Li₄He¹³⁺ as a centred tetrahedron: a lower bound from the local energy, built term by term

An electron moves around these fixed nuclei, with positions (x, y, z) in bohr:
  1: charge 2 at (0, 0, 0)
  2: charge 3 at (0.98, 0, 0.69)
  3: charge 3 at (0, 0.98, −0.69)
  4: charge 3 at (0, −0.98, −0.69)
  5: charge 3 at (−0.98, 0, 0.69)
E is the ground-state energy. In atomic units, without the constant repulsion between the nuclei, H = −∇²/2 + V, where V is the sum over the nuclei of −(charge)/(distance from the nucleus). Write Δ for ∇².
A variational calculation with many Gaussians gives E ≈ −12.236 (computed). The task is to prove a lower bound without a basis set.

Terms that are alike share a coefficient, and are written as sums:
  Σ is over all the nuclei
  Σ_A is over nucleus 1
  Σ_B is over nuclei 2, 3, 4 and 5
  Σ_K is over the pairs (1, 2), (1, 3), (1, 4) and (1, 5), 1.2 apart
Inside a sum, a is the electron's distance from the first nucleus and b from the second. So |∇a| = 1 and Δa = 2/a, and c = ∇a·∇b is the cosine of the angle between the directions to the two nuclei. Also r² = x² + y² + z².

The local energy of φ = exp(−S) is
  W = Hφ/φ = V + ΔS/2 − |∇S|²/2.
For any state ψ, integration by parts gives ⟨ψ|H − W|ψ⟩ = ∫|∇ψ − ψ∇φ/φ|²/2 ≥ 0, so E ≥ inf W (Barta's inequality). Here S must be finite inside the region. It may have cusps, but no kink across a surface, which would add a delta function to W. W is concave in the coefficients of S, so optimizing them is a convex problem with one constraint for each configuration, and only a few constraints are active. Adding a multiple of f to S changes W at the rate Δf/2 − ∇S·∇f. It can raise the best bound by at most its coefficient times the sum of these rates, weighted by the active constraints' Lagrange multipliers. Limits are for ε → 0⁺. Where W diverges, the constraint is that its leading coefficient is not negative, and the rates are those of that coefficient. The rates use the printed coefficients. Multipliers and optimized values are only computed. The multipliers add up to 1, apart from those where W diverges, and negligible ones are left out. “Proved” means that W ≥ the bound was verified for all configurations by interval arithmetic on boxes, with 1/r as a coordinate far away, and with each pole bounded through its coefficient. Proved bounds are rounded down, and the gaps and their percentages come from the bounds and E as printed.

Start with S = α Σ_A(a) + β Σ_B(a), a product of orbitals on all the nuclei. W's poles at the nuclei must not be negative, so α ≥ 2 and β ≥ 3. But far away all the ∇a are parallel, so |∇S|² tends to at least 196, and the best bound is only −98. S needs each cusp only near its own nucleus.

Each new term comes from a scan of simple ones, with additive constants sized from the variational calculation. Every candidate in turn is added, with all the coefficients roughly optimized, and one is picked by how close its bound comes to the computed E, with a penalty for a long formula. The other candidates shown are sampled afterwards, favouring those that gain, but leaving out any that beat it or nearly tie. Pairs of the candidates shown are tried too, though some may be skipped. A pair is kept only if it looks clearly better than those tried that include the term picked and have no tiny coefficient. The search also tries dropping a term that it added earlier, or changing any additive constant in it. These tries are reported only when they are adopted.

Round 1. About 110 candidates are tried for a term γf, including these:
  f = 1/(1 + r²), Δf = 8r²/(1 + r²)³ − 6/(1 + r²)².
  f = Σ_K((a − b)³), Δf = Σ_K(−6a²/b + 30a + 6b²/a − 30b − 12ac + 12bc).
  f = ln(2 Σ_A(exp(−1.5a)) + Σ_B(exp(−1.5a))).
  f = Σ_K(ab/(0.5 + a + b)), Δf = Σ_K(2a/(b(0.5 + a + b)) + 2b/(a(0.5 + a + b)) + 2c/(0.5 + a + b) − 2a(2 + c)/(0.5 + a + b)² − 2b(2 + c)/(0.5 + a + b)² + 4ab(1 + c)/(0.5 + a + b)³).
With all the coefficients optimized again:
  f | best γ | bound
  1/(1 + r²) | no gain (meaning under about 1% of what is left to gain)
  Σ_K((a − b)³) | no gain
  ln(2 Σ_A(exp(−1.5a)) + Σ_B(exp(−1.5a))) | −3.0 | −12.58
  Σ_K(ab/(0.5 + a + b)) | 3.9 | −14.61
Keep ln(2 Σ_A(exp(−1.5a)) + Σ_B(exp(−1.5a))), so that S = α Σ_A(a) + β Σ_B(a) + γ ln(2 Σ_A(exp(−1.5a)) + Σ_B(exp(−1.5a))).
With γ = −2.9, β = 0.22 and α = −1.12, E ≥ −12.6 is proved, which leaves a gap of 0.36 to the computed E.
At the optimum, the active constraints are:
  (1) (0.3, 0, −0.22), 0.37 from nucleus 1: multiplier 0.75
  (2) (0.98, 0.21, 0.85), 0.26 from nucleus 2: multiplier 0.25

Round 2. About 100 candidates are tried for a term δf, including these:
  f = 1/Σ(1/(1 + a)), for which, with m for the sum, ∇m = Σ((−1/(1 + a)²)∇a), Δm = Σ(2/(1 + a)³ − 2/(a(1 + a)²)) and Δf = 2|∇m|²/m³ − Δm/m².
  f = Σ_B(a²/(2 + a)), Δf = Σ_B(6/(2 + a) − 6a/(2 + a)² + 2a²/(2 + a)³).
  f = ln(2 Σ_A(exp(−3a)) + Σ_B(exp(−3a))).
  f = Σ_B(a²/(0.5 + a)), Δf = Σ_B(6/(0.5 + a) − 6a/(0.5 + a)² + 2a²/(0.5 + a)³).
  f = Σ_K((a − b)⁴), Δf = Σ_K(8(a − b)³/a − 8(a − b)³/b + 24(1 − c)(a − b)²).
  f = Σ_K(ab/(0.2 + a + b)), Δf = Σ_K(2a/(b(0.2 + a + b)) + 2b/(a(0.2 + a + b)) + 2c/(0.2 + a + b) − 2a(2 + c)/(0.2 + a + b)² − 2b(2 + c)/(0.2 + a + b)² + 4ab(1 + c)/(0.2 + a + b)³).
With all the coefficients optimized again:
  f | rates at (1), (2) | weighted sum | best δ | bound
  1/Σ(1/(1 + a)) | 0.024, −0.16 | −0.022 | −5.9 | −12.46
  Σ_B(a²/(2 + a)) | 1.16, −2.74 | 0.19 | 0.34 | −12.54
  ln(2 Σ_A(exp(−3a)) + Σ_B(exp(−3a))) | −0.79, −0.38 | −0.69 | −0.32 | −12.44
  Σ_B(a²/(0.5 + a)) | 1.4, −3.4 | 0.2 | 0.24 | −12.55
  Σ_K((a − b)⁴) | 8.7, −1.3 | 6.2 | 0.0086 | −12.55
  Σ_K(ab/(0.2 + a + b)) | 0.29, −2.7 | −0.46 | −0.19 | −12.51
Keep ln(2 Σ_A(exp(−3a)) + Σ_B(exp(−3a))), so that S = α Σ_A(a) + β Σ_B(a) + γ ln(2 Σ_A(exp(−1.5a)) + Σ_B(exp(−1.5a))) + δ ln(2 Σ_A(exp(−3a)) + Σ_B(exp(−3a))).
With δ = −0.32, γ = −1.9, β = 0.347 and α = −1.05, E ≥ −12.45 is proved, which leaves a gap of 0.21.
At the optimum, the active constraints are:
  (1) (0, 0.35, 0.24), 0.42 from nucleus 1: multiplier 0.61
  (2) (0.5, 0, 0.3), 0.58 from nucleus 1: multiplier 0.24
  (3) (0, 1.2, −0.85), 0.27 from nucleus 3: multiplier 0.15
  (4) (ε, 0, 0), on nucleus 1: εW → α − 1.13γ − 2.84δ − 2 (to three digits), multiplier 0.11

Round 3. About 90 candidates are tried for a term ηf, including these:
  f = Σ_K(1/(1 + ab)), Δf = Σ_K(−2a/(b(1 + ab)²) − 2b/(a(1 + ab)²) − 2c/(1 + ab)² + 2a²/(1 + ab)³ + 2b²/(1 + ab)³ + 4abc/(1 + ab)³).
  f = Σ_K(1/(a + b)), Δf = Σ_K(−2/(a(a + b)²) − 2/(b(a + b)²) + 4(1 + c)/(a + b)³).
  f = Σ_K(1/(0.1 + ab)), Δf = Σ_K(−2a/(b(0.1 + ab)²) − 2b/(a(0.1 + ab)²) − 2c/(0.1 + ab)² + 2a²/(0.1 + ab)³ + 2b²/(0.1 + ab)³ + 4abc/(0.1 + ab)³).
  f = ln(10 Σ_A(exp(−3a)) + Σ_B(exp(−3a))).
  f = ln(30 Σ_A(exp(−6a)) + Σ_B(exp(−6a))).
One more from the sample is left out, because its weighted sum of rates is unreliable.
With all the coefficients optimized again:
  f | rates at (1), (2), (3), (4) | weighted sum | best η | bound
  Σ_K(1/(1 + ab)) | 1.0, −0.51, 3.5, −4.8 | 0.48 | 0.034 | −12.431
  Σ_K(1/(a + b)) | 1.0, −1.8, 3.5, −2.8 | 0.40 | 0.072 | −12.421
  Σ_K(1/(0.1 + ab)) | 24, 1.4, 29, −480 | −33 | no gain
  ln(10 Σ_A(exp(−3a)) + Σ_B(exp(−3a))) | −0.56, −1.5, 2.8, −3.0 | −0.61 | −0.13 | −12.368
  ln(30 Σ_A(exp(−6a)) + Σ_B(exp(−6a))) | −1.6, −3.5, 2.0, −6.0 | −2.2 | −0.017 | −12.408
Keep ln(10 Σ_A(exp(−3a)) + Σ_B(exp(−3a))), so that S = α Σ_A(a) + β Σ_B(a) + γ ln(2 Σ_A(exp(−1.5a)) + Σ_B(exp(−1.5a))) + δ ln(2 Σ_A(exp(−3a)) + Σ_B(exp(−3a))) + η ln(10 Σ_A(exp(−3a)) + Σ_B(exp(−3a))).
With η = −0.13, δ = −0.24, γ = −1.84, β = 0.355 and α = −1.14, E ≥ −12.374 is proved, which leaves a gap of 0.14.
At the optimum, the active constraints are:
  (1) (0, 0.39, 0.28), 0.48 from nucleus 1: multiplier 0.48
  (2) (0.69, 0, 0.48), 0.36 from nucleus 2: multiplier 0.29
  (3) (1.2, 0.1, 0.9), 0.32 from nucleus 2: multiplier 0.21
  (4) (0.6, 0, 0.4), 0.48 from nucleus 2: multiplier 0.02
  (5) (ε, 0, 0), on nucleus 1: εW → α − 1.13γ − 2.84δ − 2.97η − 2 (to three digits), multiplier 0.18

Round 4. About 80 candidates are tried for a term ζf, including these:
  f = ln(Σ(1/(3 + a)²)), for which, with m for the sum, ∇m = Σ((−2/(3 + a)³)∇a), Δm = Σ(6/(3 + a)⁴ − 4/(a(3 + a)³)) and Δf = Δm/m − |∇m|²/m².
  f = Σ_A(ln(0.1 + a²)), Δf = Σ_A(6/(0.1 + a²) − 4a²/(0.1 + a²)²).
  f = ln(0.5 Σ_A(exp(−3a)) + Σ_B(exp(−3a))).
  f = Σ_B(1/(0.3 + a²)), Δf = Σ_B(8a²/(0.3 + a²)³ − 6/(0.3 + a²)²).
  f = Σ_B(√(0.1 + a²)), Δf = Σ_B(3/√(0.1 + a²) − a²/((0.1 + a²)√(0.1 + a²))).
The rates are left out, because not all their weighted sums are reliable.
With all the coefficients optimized again:
  f | best ζ | bound
  ln(Σ(1/(3 + a)²)) | 1.7 | −12.355
  Σ_A(ln(0.1 + a²)) | −0.0073 | −12.364
  ln(0.5 Σ_A(exp(−3a)) + Σ_B(exp(−3a))) | −0.030 | −12.366
  Σ_B(1/(0.3 + a²)) | −0.029 | −12.349
  Σ_B(√(0.1 + a²)) | 0.22 | −12.342
Keep Σ_B(√(0.1 + a²)), so that S = α Σ_A(a) + β Σ_B(a) + γ ln(2 Σ_A(exp(−1.5a)) + Σ_B(exp(−1.5a))) + δ ln(2 Σ_A(exp(−3a)) + Σ_B(exp(−3a))) + η ln(10 Σ_A(exp(−3a)) + Σ_B(exp(−3a))) + ζ Σ_B(√(0.1 + a²)).
With ζ = 0.2, η = −0.142, δ = −0.24, γ = −1.81, β = 0.172 and α = −1.14, E ≥ −12.345 is proved, which leaves a gap of 0.11.
At the optimum, the active constraints are:
  (1) (0.44, 0, −0.31), 0.54 from nucleus 1: multiplier 0.59
  (2) (0, 1.3, −0.9), 0.38 from nucleus 3: multiplier 0.15
  (3) (0, 0.8, −0.5), 0.26 from nucleus 3: multiplier 0.14
  (4) (0, 0.6, −0.4), 0.48 from nucleus 3: multiplier 0.12
  (5) (ε, 0, 0), on nucleus 1: εW → α − 1.13γ − 2.84δ − 2.97η − 2 (to three digits), multiplier 0.31
  (6) (0.98 + ε, 0, 0.69), on nucleus 2: εW → β − 1.01γ − 2.82δ − 2.34η − 3 (to three digits), multiplier 0.081

Round 5. About 60 candidates are tried for a term κf, including these:
  f = Σ_B(1/(0.3 + a²)).
  f = Σ_B(1/(0.1 + a²)), Δf = Σ_B(8a²/(0.1 + a²)³ − 6/(0.1 + a²)²).
  f = Σ_K((a − b)²/(a + b)²), Δf = Σ_K(4(a − b)/(a(a + b)²) − 4(a − b)/(b(a + b)²) + 4(1 − c)/(a + b)² − 4(a − b)²/(a(a + b)³) − 4(a − b)²/(b(a + b)³) + 12(1 + c)(a − b)²/(a + b)⁴).
  f = Σ_K(1/(a + b)).
  f = 1/(0.3 + r²), Δf = 8r²/(0.3 + r²)³ − 6/(0.3 + r²)².
With all the coefficients optimized again:
  f | rates at (1), (2), (3), (4), (5), (6) | weighted sum | best κ | bound
  Σ_B(1/(0.3 + a²)) | 1.78, 8.41, −13.2, −5.14, 0, 0 | −0.15 | no gain
  Σ_B(1/(0.1 + a²)) | 2.9, 42, −30, −4.1, 0, 0 | 3.3 | no gain
  Σ_K((a − b)²/(a + b)²) | 4.5, 2.2, −1.1, 2.0, −13, −3.3 | −1.2 | −0.0026 | −12.340
  Σ_K(1/(a + b)) | 1.9, 3.2, −4.0, −2.4, −2.8, −0.70 | −0.17 | −0.068 | −12.334
  1/(0.3 + r²) | 3.9, 1.7, −1.2, −0.0053, 0, 0 | 2.4 | 0.0093 | −12.330
Keep 1/(0.3 + r²), so that S = α Σ_A(a) + β Σ_B(a) + γ ln(2 Σ_A(exp(−1.5a)) + Σ_B(exp(−1.5a))) + δ ln(2 Σ_A(exp(−3a)) + Σ_B(exp(−3a))) + η ln(10 Σ_A(exp(−3a)) + Σ_B(exp(−3a))) + ζ Σ_B(√(0.1 + a²)) + κ/(0.3 + r²).
With κ = 0.009, ζ = 0.24, η = −0.14, δ = −0.24, γ = −1.86, β = 0.13 and α = −1.17, E ≥ −12.334 is proved, which leaves a gap of 0.098.
At the optimum, the active constraints are:
  (1) (0, 0.31, 0.22), 0.38 from nucleus 1: multiplier 0.39
  (2) (0.6, 0, 0.4), 0.48 from nucleus 2: multiplier 0.25
  (3) (1.3, 0, 1), 0.45 from nucleus 2: multiplier 0.22
  (4) (0, 0.8, −0.5), 0.26 from nucleus 3: multiplier 0.14
  (5) (0.98 + ε, 0, 0.69), on nucleus 2: εW → β − 1.01γ − 2.82δ − 2.34η − 3 (to three digits), multiplier 0.099

Round 6. About 60 candidates are tried for a term νf, including these:
  f = Σ_B(ln(0.2 + a)), Δf = Σ_B(2/(a(0.2 + a)) − 1/(0.2 + a)²).
  f = ln(1 + r²), Δf = 6/(1 + r²) − 4r²/(1 + r²)².
  f = ln(Σ(1/(2 + a²))), for which, with m for the sum, ∇m = Σ((−2a/(2 + a²)²)∇a), Δm = Σ(8a²/(2 + a²)³ − 6/(2 + a²)²) and Δf = Δm/m − |∇m|²/m².
  f = Σ_K(ln(0.1 + ab)), Δf = Σ_K(2a/(b(0.1 + ab)) + 2b/(a(0.1 + ab)) + 2c/(0.1 + ab) − a²/(0.1 + ab)² − b²/(0.1 + ab)² − 2abc/(0.1 + ab)²).
  f = Σ_K(1/(a + b)).
  f = Σ_K((a − b)²), Δf = Σ_K(12 − 4a/b − 4b/a − 4c).
  f = 1/Σ(a), for which, with m for the sum, ∇m = Σ((1)∇a), Δm = Σ(2/a) and Δf = 2|∇m|²/m³ − Δm/m².
With all the coefficients optimized again:
  f | rates at (1), (2), (3), (4), (5) | weighted sum | best ν | bound
  Σ_B(ln(0.2 + a)) | 0.26, 2.7, −7.8, 5.3, 5.0 | 0.30 | 0.20 | −12.312
  ln(1 + r²) | 1.0, 1.2, −3.1, 2.0, 0 | 0.29 | 0.12 | −12.313
  ln(Σ(1/(2 + a²))) | −0.26, −0.61, 1.4, −0.98, 0 | −0.083 | −0.36 | −12.313
  Σ_K(ln(0.1 + ab)) | −4.1, 4.8, −18, 10, 12 | −1.8 | −0.0052 | −12.324
  Σ_K(1/(a + b)) | 0.54, −2.4, 3.0, −4.1, −0.70 | −0.37 | −0.076 | −12.313
  Σ_K((a − b)²) | 3.0, 1.6, −1.8, 0.85, −2.4 | 1.1 | 0.045 | −12.306
  1/Σ(a) | −0.040, −0.11, 0.20, −0.19, −0.020 | −0.028 | −1.4 | −12.312
Keep Σ_K((a − b)²), so that S = α Σ_A(a) + β Σ_B(a) + γ ln(2 Σ_A(exp(−1.5a)) + Σ_B(exp(−1.5a))) + δ ln(2 Σ_A(exp(−3a)) + Σ_B(exp(−3a))) + η ln(10 Σ_A(exp(−3a)) + Σ_B(exp(−3a))) + ζ Σ_B(√(0.1 + a²)) + κ/(0.3 + r²) + ν Σ_K((a − b)²).
With ν = 0.04, κ = 0.02, ζ = 0.2, η = −0.11, δ = −0.23, γ = −2.15, β = 0.035 and α = −0.994, E ≥ −12.309 is proved, which leaves a gap of 0.073.
At the optimum, the active constraints are:
  (1) (0.6, 0, −0.4), 0.72 from nucleus 1: multiplier 0.45
  (2) (0.57, 0, 0.4), 0.50 from nucleus 2: multiplier 0.2
  (3) (1.1, 0.3, 0.9), 0.39 from nucleus 2: multiplier 0.16
  (4) (0, 0.14, 0.1), 0.17 from nucleus 1: multiplier 0.12
  (5) (0.86, 0, 0.61), 0.14 from nucleus 2: multiplier 0.07

Round 7. About 30 candidates are tried for a term τf, including these:
  f = Σ_K(ln(1 + (a − b)²)), Δf = Σ_K(4(a − b)/(a(1 + (a − b)²)) − 4(a − b)/(b(1 + (a − b)²)) + 4(1 − c)/(1 + (a − b)²) + 8(a − b)²(c − 1)/(1 + (a − b)²)²).
  f = ln(0.03 Σ_A(exp(−2.5a)) + Σ_B(exp(−2.5a))).
  f = Σ_K((a − b)⁴).
  f = Σ_K((a − b)³).
  f = Σ_K(1/(0.1 + ab)).
  f = Σ_K((a − b)²/(a + b)²).
  f = 1/(1 + r²).
With all the coefficients optimized again:
  f | rates at (1), (2), (3), (4), (5) | weighted sum | best τ | bound
  Σ_K(ln(1 + (a − b)²)) | 4.30, 1.19, −0.333, −12.6, −4.52 | 0.29 | 0.15 | −12.291
  ln(0.03 Σ_A(exp(−2.5a)) + Σ_B(exp(−2.5a))) | 2.65, −3.50, 2.73, 0.317, −12.4 | 0.099 | no gain
  Σ_K((a − b)⁴) | 0.80, 3.9, −1.0, −22, 12 | −0.82 | −0.012 | −12.301
  Σ_K((a − b)³) | −4.5, 2.0, −5.5, 23, 5.3 | 0.63 | 0.067 | −12.290
  Σ_K(1/(0.1 + ab)) | 14, −2.8, 18, 5.6, −29 | 7.3 | no gain
  Σ_K((a − b)²/(a + b)²) | 3.2, 2.3, 2.1, −17, −8.9 | −0.43 | −0.033 | −12.298
  1/(1 + r²) | 0.81, −0.48, 0.92, −2.1, −0.97 | 0.096 | 0.33 | −12.291
Keep Σ_K((a − b)³), so that S = α Σ_A(a) + β Σ_B(a) + γ ln(2 Σ_A(exp(−1.5a)) + Σ_B(exp(−1.5a))) + δ ln(2 Σ_A(exp(−3a)) + Σ_B(exp(−3a))) + η ln(10 Σ_A(exp(−3a)) + Σ_B(exp(−3a))) + ζ Σ_B(√(0.1 + a²)) + κ/(0.3 + r²) + ν Σ_K((a − b)²) + τ Σ_K((a − b)³).
With τ = 0.07, ν = 0.3, κ = 0, ζ = 0.15, η = −0.235, δ = −0.214, γ = −3.21, β = −0.36 and α = −1.223, E ≥ −12.291 is proved, which leaves a gap of 0.055.

In all, S = −1.223 Σ_A(a) − 0.36 Σ_B(a) − 3.21 ln(2 Σ_A(exp(−1.5a)) + Σ_B(exp(−1.5a))) − 0.214 ln(2 Σ_A(exp(−3a)) + Σ_B(exp(−3a))) − 0.235 ln(10 Σ_A(exp(−3a)) + Σ_B(exp(−3a))) + 0.15 Σ_B(√(0.1 + a²)) + 0.3 Σ_K((a − b)²) + 0.07 Σ_K((a − b)³)
gives E ≥ −12.291. The gap is 0.45% of the binding energy, −E.